From density inequalities to an energy bound: Cf⁺

The californium ion Cf⁺ has 97 electrons and a fixed nucleus, with H = Σᵢ(−½∇ᵢ² − 98/rᵢ) + W (continuum, nonrelativistic, atomic units), where W sums 1/rᵢⱼ over 4656 pairs. A state with density ρ has kinetic energy T ≥ K∫ρ^(5/3) with K = 2.235 (Lieb–Thirring, with Frank, Hundertmark, Jex and Nam's constant), and ⟨W⟩ ≥ D(ρ) − C∫ρ^(4/3) with C = 1.68 (Lieb–Oxford), where D is the Hartree energy. Use them to bound Cf⁺'s lowest energy E.

Bounds are rounded outwards (lower ones down, upper ones up). Gaps and percentages come from the printed numbers.

The Hartree–Fock determinant [Rn] 5f¹¹ ⁴I° gives E ≤ −29817. It has T = 29817 against K∫ρ^(5/3) = 22209, and a repulsion 479 below its Hartree energy against the allowance C∫ρ^(4/3) = 1052 (ρ spherically averaged). So Lieb–Thirring gives away 7608, or 26% of T, and Lieb–Oxford 573.

Without W, Lieb–Thirring gives E ≥ −1.471 × 98² × 97^(1/3) ≥ −64912, where the exact shells give −98²(2/2 + 8/8 + 18/18 + 32/32 + 37/50) ≥ −45523. To keep W, use D(ρ) ≥ ∫Vρ − D(σ), which drops D(ρ − σ) ≥ 0. Here σ is a sum of Gaussians of charges q and radii a, with the potential V = Σq erf(r/a)/r. Then E ≥ 97μ − D(σ) + ∫min[Kρ^(5/3) − Cρ^(4/3) − (98/r − V + μ)ρ], minimized over ρ at each point. With (q, a) = (2.7, 0.011), (15.2, 0.054), (38.3, 0.18), (38.6, 0.58) and μ = −1.8, E ≥ −45119. That beats the bare shells by 404.

Instead, apply Lieb–Thirring only to a share ε of T, just to tame the concave term, and keep the rest exact. As f(ρ) = εKρ^(5/3) − Cρ^(4/3) ≥ −C²ρ/(4εK), that costs about εT + 97C²/(4εK) = 29817ε + 30.6/ε, which suggests ε ≈ 0.032. The full bound is best at ε = 0.031, which leaves 97 electrons in h = −0.4845∇² − 98/r + V − C²/(0.124K), a shift of about 10.2. Then (q, a) = (2.1, 0.012), (12.1, 0.057), (32.4, 0.19), (30.3, 0.5), (19.4, 1.3) gives D(σ) ≤ 11640.73 (the unrounded sum of self-energies near 147, 1025, 2204, 733, 115 and cross terms near 492, 403, 144, 35.4, 2230, 822, 204, 2071, 540, 476) and, per electron, the lower bounds 1s² −4320.71, 2s² −761.97, 2p⁶ −738.30, 3s² −202.31, 3p⁶ −190.76, 3d¹⁰ −168.84, 4s² −59.52, 4p⁶ −54.07, 4d¹⁰ −43.80, 4f¹⁴ −29.74, 5s² −20.69, 5p⁶ −18.53, 5d¹⁰ −14.74, 6s² −11.53, 6p⁶ −10.96, 5f¹¹ −10.47, so E ≥ −19634.51 − 11640.73 ≥ −31276.

A better line under f is a tangent to its convex envelope g, taken at the local value of σ: f(ρ) ≥ g(σ) + g′(σ)(ρ − σ). For ε = 0.047, g = f above ρ = (C/(2εK))³ = 511, where the determinant has about 25 electrons. Now h = −0.4765∇² − 98/r + V + g′(σ), with (q, a) = (0.14, 0.0044), (1.2, 0.01), (5.6, 0.036), (15.9, 0.098), (37.7, 0.26), (34.1, 0.87). The tables give its terms at a few radii (adding V's parts as rounded), and then its filled levels beside the unscreened ones.

r | σ | V | g′(σ)
0.01 | 104000 | 14 + 101 + 171 + 182 + 164 + 44 = 676 | 282
0.03 | 13900 | 5 + 40 + 142 + 178 + 163 + 44 = 572 | 47.4
0.1 | 1420 | 1 + 12 + 56 + 135 + 156 + 44 = 404 | −3.06
0.3 | 110 | 0.5 + 4.0 + 18.7 + 53.0 + 112.8 + 42.5 = 231.5 | −6.72
1 | 2.48 | 0.1 + 1.2 + 5.6 + 15.9 + 37.7 + 30.6 = 91.1 | −6.72
3 | under 0.001 | 0.05 + 0.40 + 1.87 + 5.30 + 12.57 + 11.37 = 31.56 | −6.72

subshell | electrons | −98²/(1.906n²) | determinant's orbital energy | level ≥
1s | 2 | −5039 | −4236 | −4144.67
2s | 2 | −1260 | −751 | −737.72
2p | 6 | −1260 | −727 | −716.75
3s | 2 | −560 | −196 | −194.86
3p | 6 | −560 | −184 | −184.38
3d | 10 | −560 | −163 | −164.65
4s | 2 | −315 | −52.4 | −55.02
4p | 6 | −315 | −46.8 | −49.96
4d | 10 | −315 | −36.4 | −40.38
4f | 14 | −315 | −21.9 | −26.79
5s | 2 | −202 | −11.9 | −17.38
5p | 6 | −202 | −9.61 | −15.31
5d | 10 | −202 | −5.47 | −11.61
6s | 2 | −140 | −1.72 | −8.29
6p | 6 | −140 | −1.03 | −7.86
7s | 2 | −103 | empty | −7.38
6d | 9 | −140 | empty | −7.36

With D(σ) ≤ 11765.16 (the unrounded sum of self-energies near 1.78, 57.4, 348, 1029, 2181, 533 and cross terms near 17.4, 24.4, 25.6, 22.9, 6.19, 203, 219, 196, 53.1, 962, 908, 247, 2434, 699, 1598) and ∫[σg′(σ) − g(σ)] ≤ 428.07, E ≥ −18783.90 − 11765.16 − 428.07 ≥ −30978. Other shares, with σ refitted, give:

ε | constant shift: E ≥ | tangent: E ≥ | gain
0.01 | −32707 | −32697 | 10
0.02 | −31479 | −31401 | 78
0.09 | −32592 | −31180 | 1412
0.2 | −36839 | −32070 | 4769

Evaluating each step in the determinant splits the gap (uncertified):

step | constant, ε = 0.031 | tangent, ε = 0.047
Lieb–Oxford | 573 | 573
Lieb–Thirring on εT | 236 | 358
replacing f by a line | 624 | 212
D(ρ − σ) | 7 | 6
the rest (orbital relaxation, mesh and rounding) | 19 | 12

The pointwise, constant and tangent bounds miss the determinant by 51%, 4.9% and 3.9% of its energy. In the last, Lieb–Oxford causes 49% of the gap. The bound −30978 closes 93% of the bare shells' gap. Onsager's smearing, which needs no share of T, gives the best bound, E ≥ −30285. The pointwise, constant and tangent bounds took 0.5, 2 and 10 seconds, but the constant one started from the σ of Onsager's bound, which took 7.